Twelve quantum particles joined as a Möbius ladder with six rungs: bounds from springs

Twelve distinguishable particles of mass 1, except that number 12 has mass 2, move in the two-dimensional continuum at zero total momentum. They are bonded along 1–2, 1–7, 1–12, 2–3, 2–8, 3–4, 3–9, 4–5, 4–10, 5–6, 5–11, 6–7, 6–12, 7–8, 8–9, 9–10, 10–11, 11–12, and H = Σpᵢ²/2mᵢ + Σ_bonds v(r), with ħ = 1. Bound the ground-state energy E for v = √r and v = r⁴.

Bounds are rounded outwards (lower ones down, upper ones up), and the constants in their formulas in the safe direction. Percentages come from the printed numbers.

If the kinetic energy is at least Σap², with each p conjugate to its bond, then E is at least the sum of the lowest levels e(a) of ap² + v. The naive split divides each particle's 1/2m equally among its bonds. Any springs kr²/2 on the bonds give a split that wastes nothing: if their ground state has ⟨r²⟩ = D on a bond, then a = kD²/2 and p = Σₗ⟨rₗ·r⟩pₗ/⟨r²⟩ (optimized Hall–Post). In the tables D, a and e are rounded down in turn, and sums count each bond of a row. For k = 1 the normal modes' z = ω² solve (z − 1)(z − 3)(z − 4)²(z² − 8z + 13)(2z⁵ − 29z⁴ + 156z³ − 386z² + 432z − 169) = 0, and are 0.833, 1, 1.89, 2.27, 2.73, 3, 3.63, 4, 4, 5.42, 5.73, so Σω = ΣD ≈ 18.8.
bonds | naive a | D | a
1–2, 10–11 | 1/6 + 1/6 = 1/3 | 1.07480 | 0.57759
1–7, 5–11 | 1/6 + 1/6 = 1/3 | 1.05284 | 0.55423
1–12, 11–12 | 1/6 + 1/12 = 1/4 | 0.92956 | 0.43204
2–3, 9–10 | 1/6 + 1/6 = 1/3 | 1.07793 | 0.58096
2–8, 4–10 | 1/6 + 1/6 = 1/3 | 1.05441 | 0.55589
3–4, 8–9 | 1/6 + 1/6 = 1/3 | 1.07808 | 0.58112
3–9 | 1/6 + 1/6 = 1/3 | 1.05446 | 0.55594
4–5, 7–8 | 1/6 + 1/6 = 1/3 | 1.07745 | 0.58044
5–6, 6–7 | 1/6 + 1/6 = 1/3 | 1.07614 | 0.57903
6–12 | 1/6 + 1/12 = 1/4 | 0.90753 | 0.41180

For v = √r, scaling gives e(a) ≥ 1.51575 a^(1/5). The best springs obey k ∝ 1/D^(3/4), solved by iteration (0.1 s) and rounded.
bond | naive e | e at k = 1 | tuned k | D | a | e
1–2 (×2) | 1.216 | 1.35816 | 0.85 | 1.15737 | 0.56928 | 1.35423
1–7 (×2) | 1.216 | 1.34699 | 0.87 | 1.12457 | 0.55012 | 1.34499
1–12 (×2) | 1.148 | 1.28154 | 0.98 | 0.95626 | 0.44807 | 1.29091
2–3 (×2) | 1.216 | 1.35974 | 0.84 | 1.17163 | 0.57654 | 1.35766
2–8 (×2) | 1.216 | 1.34779 | 0.86 | 1.14078 | 0.55959 | 1.34958
3–4 (×2) | 1.216 | 1.35981 | 0.84 | 1.17279 | 0.57768 | 1.35820
3–9 | 1.216 | 1.34782 | 0.86 | 1.14200 | 0.56079 | 1.35016
4–5 (×2) | 1.216 | 1.35949 | 0.84 | 1.17081 | 0.57573 | 1.35728
5–6 (×2) | 1.216 | 1.35883 | 0.85 | 1.15428 | 0.56625 | 1.35278
6–12 | 1.148 | 1.26930 | 1 | 0.93016 | 0.43259 | 1.28186
Summing over bonds gives E ≥ 21.684 (naive), 24.16182 (k = 1) and 24.16328 (tuned k). Parabolas α + 0.36 kr²/2 that touch v lie above it, so envelope theory gives Σα + Σω ≤ 15.770 + 17.541 × √0.36, and E ≤ 26.295. A Gaussian with variances sD has ⟨H⟩ ≤ 4.3853/s + 19.953 s^(1/4), so E ≤ 24.307 at s = 0.902. Write it as exp(−ρ²/4s). Any function of this hyperradius ρ sees at most −0.79733∇² + 9.2925 √ρ in 22 dimensions, the operator that reproduces those terms, so E ≤ 24.289.
Thus 24.16328 ≤ E ≤ 24.289. Relative to the best upper bound, the three splits fall short by 11%, 0.52% and 0.52%, and the envelope misses by 8.3%. Tuning the springs closes 1% of the gap left at k = 1.

For v = r⁴, scaling gives e(a) ≥ 2.34482 a^(2/3). The best springs obey k ∝ D, solved by iteration (0.2 s) and rounded.
bond | naive e | e at k = 1 | tuned k | D | a | e
1–2 (×2) | 1.127 | 1.62625 | 1 | 1.08219 | 0.58556 | 1.64118
1–7 (×2) | 1.127 | 1.58210 | 0.98 | 1.06691 | 0.55776 | 1.58881
1–12 (×2) | 0.930 | 1.34006 | 0.89 | 0.97076 | 0.41935 | 1.31369
2–3 (×2) | 1.127 | 1.63257 | 1 | 1.08084 | 0.58410 | 1.63845
2–8 (×2) | 1.127 | 1.58526 | 0.98 | 1.06137 | 0.55198 | 1.57782
3–4 (×2) | 1.127 | 1.63287 | 1 | 1.08058 | 0.58382 | 1.63793
3–9 | 1.127 | 1.58536 | 0.98 | 1.06112 | 0.55172 | 1.57732
4–5 (×2) | 1.127 | 1.63160 | 1 | 1.07998 | 0.58317 | 1.63671
5–6 (×2) | 1.127 | 1.62895 | 1 | 1.08619 | 0.58990 | 1.64928
6–12 | 0.930 | 1.29787 | 0.87 | 0.95152 | 0.39384 | 1.25986
Summing over bonds gives E ≥ 19.695 (naive), 28.20255 (k = 1) and 28.20492 (tuned k). Parabolas α + 2.66 kr²/2 that touch v lie below it, so envelope theory gives Σα + Σω ≥ −7.582 + 18.586 × √2.66, and E ≥ 22.730. A Gaussian with variances sD has ⟨H⟩ ≤ 4.6467/s + 161.22 s², so E ≤ 28.643 at s = 0.243. Functions of its hyperradius see at most −0.84486∇² + 0.30535 ρ⁴ in 22 dimensions, so E ≤ 28.564.
Thus 28.20492 ≤ E ≤ 28.564. Relative to the best upper bound, the three splits fall short by 31%, 1.3% and 1.3%, and the envelope misses by 20%. Tuning the springs closes under 1% of the gap left at k = 1.